Temple and Schur bounds for Fe₂Mn₂ as a butterfly

Sites 1, 2 are Fe³⁺ (s = 5/2); sites 3, 4 are Mn²⁺ (s = 5/2). H = Σ J Sᵢ·Sⱼ over 5 bonds (model values, cm⁻¹):
J = 70 on 1–2
J = 4 on 1–3, 1–4, 2–4
J = 3 on 2–3
Bound E(S), the lowest energy of total spin S, and find the ground state's spin.

Bounds are rounded outwards (lower ones down, upper ones up), and the squared elements w and the terms of Schur's sum are rounded up. Errors and differences come from the printed numbers.

With S(…) summing spins, H is H₀ = 70 S₁·S₂ + 4 S(1,2)·S(3,4) plus V = −S₂·S₃. If S(1,2) and S(3,4) have spins a and b, H₀ has Kambe's levels ε = 33 a(a+1) − 2 b(b+1) + 2 S(S+1) − 612.5. Also −S₂·S₃ ≥ −(5/2)×(5/2) = −6.25.

By Weyl, a sector's nth level is at least its nth ε − 6.25; ρ is this bound for n = 2. Its first Kambe state has ⟨H⟩ = η ≥ E, where each bond of V adds J × projection factors × the dot product of the groups it joins. V's squared elements w to other states follow from 6j symbols, and only nonzero ones are listed. Temple gives E ≥ η − Σw/(ρ − η) if η < ρ. The Schur complement gives E ≥ L if L < ρ and Σ w/(ε − 6.25 − L) ≤ η − L.

S = 0, 6 multiplets: (a, b) = (0, 0) at ε = −612.5, (1, 1) at −550.5, (2, 2) at −426.5, (3, 3) at −240.5, …
  η = −612.5 + 0 = −612.5, and ρ = −556.75.
  To (1, 1) at −550.5: w < 25.521
  Temple: E ≥ −612.5 − 25.521/55.75 ≥ −612.958.
  Schur: L = −612.955 works, as 25.521/56.205 ≤ 0.45407 ≤ 0.455.

S = 1, 15 multiplets: (a, b) = (0, 1) at ε = −612.5, (1, 2) at −554.5, (1, 1) at −546.5, (1, 0) at −542.5, …
  η = −612.5 + 0 = −612.5, and ρ = −560.75.
  To (1, 2) at −554.5: w < 15.56
  To (1, 1) at −546.5: w < 1.459
  To (1, 0) at −542.5: w < 8.507
  Temple: E ≥ −612.5 − 25.526/51.75 ≥ −612.994.
  Schur: L = −612.955 works, as 15.56/52.205 + 1.459/60.205 + 8.507/64.205 ≤ 0.2981 + 0.0243 + 0.1325 = 0.4549 ≤ 0.455.

S = 2, 21 multiplets: (a, b) = (0, 2) at ε = −612.5, (1, 3) at −558.5, (1, 2) at −546.5, (1, 1) at −538.5, …
  η = −612.5 + 0 = −612.5, and ρ = −564.75.
  To (1, 3) at −558.5: w = 189/16 < 11.82
  To (1, 2) at −546.5: w = 35/8 = 4.375
  To (1, 1) at −538.5: w < 9.334
  Temple: E ≥ −612.5 − 25.529/47.75 ≥ −613.035.
  Schur: L = −612.955 works, as 11.82/48.205 + 4.375/60.205 + 9.334/68.205 ≤ 0.2453 + 0.0727 + 0.1369 = 0.4549 ≤ 0.455.

S = 3, 24 multiplets: (a, b) = (0, 3) at ε = −612.5, (1, 4) at −562.5, (1, 3) at −546.5, (1, 2) at −534.5, …
  η = −612.5 + 0 = −612.5, and ρ = −568.75.
  To (1, 4) at −562.5: w < 8.334
  To (1, 3) at −546.5: w = 35/4 = 8.75
  To (1, 2) at −534.5: w = 135/16 = 8.4375
  Temple: E ≥ −612.5 − 25.5215/43.75 ≥ −613.084.
  Schur: L = −612.951 works, as 8.334/44.201 + 8.75/60.201 + 8.4375/72.201 ≤ 0.1886 + 0.1454 + 0.1169 = 0.4509 ≤ 0.451.

Diagonalization certifies −612.90629 ≤ E(0) ≤ −612.90628. Errors from that upper end, relative to η − E ≈ −612.5 + 612.90628 = 0.40628, with Schur and Ritz keeping the lowest Kambe states exactly:
  Weyl: ≥ −618.75 (1438%)
  Temple: ≥ −612.958 (13%)
  1 state: ≥ −612.955 (12%), ≤ −612.5 (100%)
  2 states: ≥ −612.90631 (<0.01%), ≤ −612.90569 (0.15%)
Second-order perturbation theory, −612.5 − 25.521/62 ≈ −612.9116, is too low by 1.3% of η − E.

For other spins Weyl gives E(4) ≥ −618.75 from (0, 4), E(5) ≥ −618.75 from (0, 5), E(6) ≥ −528.75 from (1, 5), and no less for the rest. Schur improves that to E(4) ≥ −612.939 and E(5) ≥ −612.91. That leaves S = 0, 1, 2, 3, 4 and 5 open. With every sector diagonalized, E(1) ≤ −612.90642 and any other spin has E ≥ −612.90629, so 1 is lowest, by at least 0.00013 cm⁻¹.